Model of an ion on its carrier and first blue sideband with a Kerr term: lowest level of a sector

A doublet (σz = ±1, σ₊ = σ₋† = |↑⟩⟨↓|) couples to an untruncated oscillator a. In units of a's quantum,
H = a†a + 0.1σz + 0.1a†²a² + (σ₊ + σ₋) + 0.4(a†σ₊ + aσ₋).
Enclose the lowest energy E among the states that H connects to |0,↑⟩ (no quanta).

Bounds are rounded outwards (lower ones down, upper ones up). Gaps, misses and percentage errors come from the printed numbers.

aσ₋ annihilates |0,↑⟩, and σ₋ and a†σ₊ alternately generate |0,↑⟩, |0,↓⟩, |1,↑⟩, |1,↓⟩, |2,↑⟩, …. In this chain d(n) = ⟨n|H|n⟩ and β(n) = ⟨n−1|H|n⟩², counting sites from 0.
|j,↑⟩: d(2j) = 0.1j² + 0.9j + 0.1, β(2j) = 0.16j.
|j,↓⟩: d(2j+1) = 0.1j² + 0.9j − 0.1, β(2j+1) = 1.
Thus d = 0.1, −0.1, 1.1, 0.9, 2.3, 2.1, 3.7, 3.5, … and β = 0, 1, 0.16, 1, 0.32, 1, 0.48, 1, ….

For any weight q > 0, a link can lower the energy by at most qψ(n)² + (β/q)ψ(n−1)², by a completed square. So H ≥ diag R, with R(n) = d(n) − q(n) − β(n+1)/q(n+1) and q(0) = 0. The weights q(2j) = 0.8j and q(2j+1) = 0.8 give
R(2j) = 0.1j² + 0.9j + 0.1 − 0.8j − 1.25 = 0.1j² + 0.1j − 1.15,
R(2j+1) = 0.1j² + 0.9j − 0.1 − 0.8 − 0.2 = 0.1j² + 0.9j − 1.1.
So R = −1.15, −1.1, −0.95, −0.1, −0.55, … and E ≥ R(0) = −1.15.

Now keep sites 0 to 4 exact. For the tail, q(2j) = 1.25j and q(2j+1) = 1.25 give
R(2j) = 0.1j² + 0.9j + 0.1 − 1.25j − 0.8 = 0.1j² − 0.35j − 0.7,
R(2j+1) = 0.1j² + 0.9j − 0.1 − 1.25 − 0.128 = 0.1j² + 0.9j − 1.478.
Beyond site 4, R(n) ≥ R(6) = −0.85 ≥ x = −1.062, so there the pivots of H − x, eliminated inwards by p(n) = d(n) − x − β(n+1)/p(n+1), are at least q(n). From q(5) = 1.25, rounding down:
p(4): 3.362 − 1/1.25 → 2.562
p(3): 1.962 − 0.32/2.562 → 1.837
p(2): 2.162 − 1/1.837 → 1.617
p(1): 0.962 − 0.16/1.617 → 0.863
p(0): 1.162 − 1/0.863 → 0.003
All are positive, so E ≥ −1.062. The state ψ = (43, −50, 12, −7, 1) has Σψ² = 4543 and Σdψ² = 184.9 − 250 + 158.4 + 44.1 + 2.3 = 139.7, and the links subtract 2(2150√1 + 600√0.16 + 84√1 + 7√0.32) ≥ 4955.9, so ⟨H⟩ ≤ (139.7 − 4955.9)/4543 ≤ −1.06.

The coupling lowers the level by S = d(1) − E ≈ 0.960. Each row is a separate certificate, whose pivots keep more digits than the worked ones.
last site kept | lower (pivots) | upper (chain cut there) | gap/S | time
1 | −1.078 | −1.004 | 0.077 | 2 ms
2 | −1.071 | −1.046 | 0.026 | 2 ms
3 | −1.0607 | −1.0594 | 0.0014 | 3 ms
4 | −1.06063 | −1.06033 | 3.1e-4 | 4 ms
6 | −1.06043290 | −1.06043215 | 7.8e-7 | 3 ms
7 | −1.0604323329 | −1.0604323274 | 5.7e-9 | 3 ms

The bound −1.15 misses by 9.3% of S, of which 50% is ⟨R⟩ − R(0) and 50% the dropped squares. Uncertified, ⟨a†a⟩ ≈ 0.0439 and ⟨σz⟩ ≈ −0.117.

Second-order perturbation theory about site 1 gives −0.1 − 1/0.2 − 0.16/1.2 ≈ −5.233, which is too low by 435% of S.

With the couplings scaled by λ, new round weights, and the miss and S taken from each row's upper bound:
λ | bound from the least R | E | its miss/S
0.25 | −0.3100 | [−0.2745, −0.2744] | 20%
0.5 | −0.5400 | [−0.5267, −0.5266] | 3.1%
1.5 | −1.7100 | [−1.6174, −1.6173] | 6.1%
2 | −2.400 | [−2.195, −2.194] | 9.8%
3 | −3.800 | [−3.403, −3.402] | 12%